TM gap above band 2 of a centred rectangular photonic crystal of square rods, with plane group c2mm

Light in the plane of an infinite crystal obeys −∇²E = (2πν)² εE, for the field perpendicular to the plane, where ν is 1 over the vacuum wavelength. The cell is spanned by perpendicular vectors of lengths 1 and 1.5, with the extra translation (1/2, 1/2). With centres in fractional coordinates, ε = 16 in a square of side 0.12 (parallel to the axes) centred at (0, 0); ε = 16 in squares of side 0.24 (parallel to the axes) centred at (0, 1/4) and (0, 3/4); and ε = 1 elsewhere. Bound max ν₂(k) and min ν₃(k) over the Brillouin zone.

Bounds, including that on |k|, are rounded outwards (lower ones down, upper ones up). So are the percentages that bound gap/midgap, which come from the printed bounds on ν.

Wave vectors are listed in the reciprocal basis, so exp(2πi G·r) is periodic for integers G = (h, j) with h + j even, and |G|² = h² + (4/9)j². The squares fill f = 2×0.12²/1.5 ≈ 0.01920 and 4×0.24²/1.5 ≈ 0.1536 of the cell. So ε has mean 3.592 and Fourier coefficients 15 × Σ f F S, where F is the product of sin x/x at x = π × side × each Cartesian component of G, and S is the mean of exp(−2πi G·r) over the centres. These are the first few, with each entry calculated from unrounded values:

G | G² | F | S | coefficient
(1, 1) | 13/9 | 0.966, 0.870 | 1, 0 | 0.278
(0, 2) | 16/9 | 0.958, 0.840 | 1, −1 | −1.659
(2, 0) | 4 | 0.908, 0.662 | 1, 1 | 1.786
(1, 3) | 5 | 0.887, 0.601 | 1, 0 | 0.255
(2, 2) | 52/9 | 0.870, 0.556 | 1, −1 | −1.030
(0, 4) | 64/9 | 0.840, 0.450 | 1, 1 | 1.279
(3, 1) | 85/9 | 0.792, 0.326 | 1, 0 | 0.228

Write [g] for a function's matrix in the kept plane waves. Ritz's method, with [ε], gives upper bounds. By Cauchy–Schwarz, multiplication by a positive g is at least the operator that is [1/g]⁻¹ on those waves and 0 on the rest. Apply that to g = c − ε, with a constant c > 16. The omitted waves then decouple and see ε = c. So replacing [ε] by c − [1/g]⁻¹ gives lower bounds, so long as each omitted wave has |k + G|² ≥ cν².

For example, at k = (1/2, 1/2) keep the two waves with |k + G|² = 13/36, the next having 1.25. The better standing wave puts 0.1728 + 0.0186 of its square in the squares, so its Ritz value is ν² ≈ (13/36)/(0.1914×16 + 0.8086×1), and ν₁ ≤ 0.306. For ν = 0.227, c ≈ 24.26, and the replacement's larger eigenvalue is c − 1/(0.1914×0.12107 + 0.8086×0.042992) ≈ 7.000, at most |k|²/ν² ≈ 7.008. So ν₁ ≥ 0.227 there.

Symmetry and time reversal leave 1/4 of the zone, a quadrilateral with corners Γ = (0, 0), (0, 1), (13/18, 0) and (5/18, 1). There |k| ≤ 0.7223, so c = (least omitted |G| − 0.7223)²/0.59², rounded down, serves up to ν = 0.59. Where a coarse search puts the edges:

waves | next G² | c | ν₂ at Γ | ν₃ at (0, 1) | time
17 | 64/9 | 10.8 | ≤ 0.401, no lower bound | ≤ 0.459, no lower bound | 4 ms
43 | 20 | 40.3 | [0.3848, 0.3940] | [0.423, 0.448] | 9 ms
133 | 541/9 | 142 | [0.3921, 0.3933] | [0.4409, 0.4437] | 31 ms
347 | 149 | 378 | [0.39293, 0.39321] | [0.44272, 0.44337] | 0.3 s

With 347 waves, the symmetry points and corners have:

k | vacuum ν² | ν₂ | ν₃
Γ | 0, 13/9 (×4) | [0.392, 0.394] | [0.555, 0.557]
(1/2, 1/2) | 13/36 (×2), 5/4 (×2) | [0.290, 0.291] | [0.528, 0.530]
(0, 1) | 4/9 (×2), 1 (×2) | [0.371, 0.372] | [0.442, 0.444]
(13/18, 0) | 0.52 (×3) | [0.327, 0.328] | [0.468, 0.470]

The quadratic form is convex in k. So on a triangle, the top Ritz value in the centre's two lowest states is greatest at a corner, and bounds ν₂ from above. Five triangles give ν₂ ≤ 0.4310:

corners | its ν there
Γ, (0, 1), (5/18, 1) | 0.4310, 0.3813, 0.3563
Γ, (13/36, 0), (1/2, 1/2) | 0.4287, 0.3609, 0.3303
Γ, (1/2, 1/2), (5/36, 1/2) | 0.4295, 0.3286, 0.3769
(5/36, 1/2), (1/2, 1/2), (5/18, 1) | 0.3909, 0.2976, 0.3310
(13/36, 0), (13/18, 0), (1/2, 1/2) | 0.3701, 0.3394, 0.3090

For ν₃, take the lower-bound form, replace it by its tangent in k at the centre, and add a large penalty, of rank two, on its own two lowest states there. The least eigenvalue is then at most ν₃², and concave in k, so it's least at a corner. Five triangles give ν₃ ≥ 0.4000:

corners | its ν there
Γ, (0, 1/2), (5/36, 1/2) | 0.5433, 0.5068, 0.5080
Γ, (1/2, 1/2), (5/18, 1) | 0.5124, 0.5151, 0.4001
Γ, (13/18, 0), (1/2, 1/2) | 0.5196, 0.4234, 0.5075
(0, 1/2), (0, 1), (5/36, 1/2) | 0.5056, 0.4000, 0.5073
(5/36, 1/2), (0, 1), (5/18, 1) | 0.4882, 0.4218, 0.4495

Now bisect the worst cell repeatedly, each half keeping its parent's bound if that is better.

triangles | max ν₂ ≤ | min ν₃ ≥ | gap/midgap ≥ | time
2 + 2 | 0.4565 | 0.3573 | not proved | 0.1 s
5 + 5 | 0.4310 | 0.4000 | not proved | 0.4 s
20 + 20 | 0.3949 | 0.4412 | 11.0% | 1.9 s
80 + 80 | 0.3933 | 0.4427 | 11.8% | 8.8 s

So 0.3933 < ν < 0.4427 has no TM mode. Conversely ν₂ ≥ 0.39293 at Γ and ν₃ ≤ 0.44337 at (0, 1), which encloses both edges and limits the ratio to 12.1%. Before rounding, the cutoff's uncertainty in those two levels makes up nearly all of the enclosures' combined width. Those two Ritz states hold 97% and 70% of their electric energy where ε = 16.

TE modes fill this gap: band 1 runs from 0 at Γ to above 0.545 at (13/18, 0).

With 149 waves and other sizes:

side | max ν₂ | min ν₃
0.09, 0.21 | [0.420, 0.423] | [0.501, 0.507]
0.11, 0.23 | [0.400, 0.403] | [0.458, 0.463]
0.13, 0.25 | [0.383, 0.386] | [0.422, 0.426]
0.15, 0.27 | [0.369, 0.372] | [0.392, 0.396]

Raising ε anywhere lowers every frequency, so 0.403 < ν < 0.422 stays free of TM modes even if each side errs independently by up to 0.01.